Model of an ion on its carrier and first blue sideband with a Kerr term: fifth level of a sector

A doublet (σz = ±1, σ₊ = σ₋† = |↑⟩⟨↓|) couples to an untruncated oscillator a. In units of a's quantum,
H = a†a + 2.5σz + 0.2a†²a² + (σ₊ + σ₋) + 0.2(a†σ₊ + aσ₋).
Enclose the fifth-lowest eigenvalue E among the states that H connects to |0,↑⟩ (no quanta).

Bounds are rounded outwards (lower ones down, upper ones up). Gaps and percentage errors come from the printed numbers.

aσ₋ annihilates |0,↑⟩, and σ₋ and a†σ₊ alternately generate |0,↑⟩, |0,↓⟩, |1,↑⟩, |1,↓⟩, |2,↑⟩, …. In this chain d(n) = ⟨n|H|n⟩ and β(n) = ⟨n−1|H|n⟩², counting sites from 0.
|j,↑⟩: d(2j) = 0.2j² + 0.8j + 2.5, β(2j) = 0.04j.
|j,↓⟩: d(2j+1) = 0.2j² + 0.8j − 2.5, β(2j+1) = 1.
Thus d = 2.5, −2.5, 3.5, −1.5, 4.9, −0.1, 6.7, 1.7, … and β = 0, 1, 0.04, 1, 0.08, 1, 0.12, 1, ….

For any weight q > 0, a link can lower the energy by at most qψ(n)² + (β/q)ψ(n−1)², by a completed square. So H ≥ diag R, with R(n) = d(n) − q(n) − β(n+1)/q(n+1) and q(0) = 0. For the tail, q(2j) = j and q(2j+1) = 1 give
R(2j) = 0.2j² + 0.8j + 2.5 − j − 1 = 0.2j² − 0.2j + 1.5,
R(2j+1) = 0.2j² + 0.8j − 2.5 − 1 − 0.04 = 0.2j² + 0.8j − 3.54.
Beyond site 7, R(n) ≥ R(9) = 2.86 ≥ x = 2.69, so there the pivots of H − x, eliminated inwards by p(n) = d(n) − x − β(n+1)/p(n+1), are at least q(n). From q(8) = 4, rounding down:
p(7): −0.99 − 0.16/4 → −1.03
p(6): 4.01 + 1/1.03 → 4.98
p(5): −2.79 − 0.12/4.98 → −2.815
p(4): 2.21 + 1/2.815 → 2.565
p(3): −4.19 − 0.08/2.565 → −4.222
p(2): 0.81 + 1/4.222 → 1.046
p(1): −5.19 − 0.04/1.046 → −5.229
p(0): −0.19 + 1/5.229 → 0.001
With four negative pivots, Sylvester's law of inertia allows at most four levels below x, so E ≥ 2.69.

Cutting the chain after site 7 can only raise each level (Ritz). At x = 2.693, rounding up:
p(7): −0.993 → −0.993
p(6): 4.007 + 1/0.993 → 5.015
p(5): −2.793 − 0.12/5.015 → −2.816
p(4): 2.207 + 1/2.816 → 2.563
p(3): −4.193 − 0.08/2.563 → −4.224
p(2): 0.807 + 1/4.224 → 1.044
p(1): −5.193 − 0.04/1.044 → −5.231
p(0): −0.193 + 1/5.231 → −0.001
Five are negative, so E < 2.693.

Likewise, with more digits and enough sites to converge, for levels 1 to 6:
level | uncoupled | lower | upper
1 | −2.5 | −2.6998 | −2.6997
2 | −1.5 | −1.7042 | −1.7041
3 | −0.1 | −0.3085 | −0.3084
4 | 1.7 | 1.4875 | 1.4876
5 | 2.5 | 2.6912 | 2.6913
6 | 3.5 | 3.6839 | 3.6840
Levels 5 and 6 stay at least 0.992 apart.

Levels 4 to 6 have the mean spacing D ≈ 1.10. Each row is a separate certificate, whose pivots keep more digits than the worked ones.
last site kept | lower (pivots) | upper (chain cut there) | gap/D | time
4 | −1.14 (tail) | 4.92 | 5.5 | 4 ms
5 | 0.66 (tail) | 3.70 | 2.8 | 3 ms
6 | 0.66 (tail) | 3.70 | 2.8 | 3 ms
7 | 2.6912236407 | 2.6912236408 | 9.1e-11 | 3 ms
(tail): set by the least R further out.

The uncertified eigenvector's largest weights are 96.3% on |0,↑⟩ and 3.5% on |0,↓⟩, with ⟨a†a⟩ ≈ 0.00136 and ⟨σz⟩ ≈ 0.929. Second-order perturbation theory about site 0 gives 2.5 + 1/5 ≈ 2.7000, which is too high by 0.80% of D. Fourth order adds (1/(−5)²)(1/(−5) − 0.04/1) ≈ −0.0096, and the sum, 2.6904, is too low by 0.075% of D.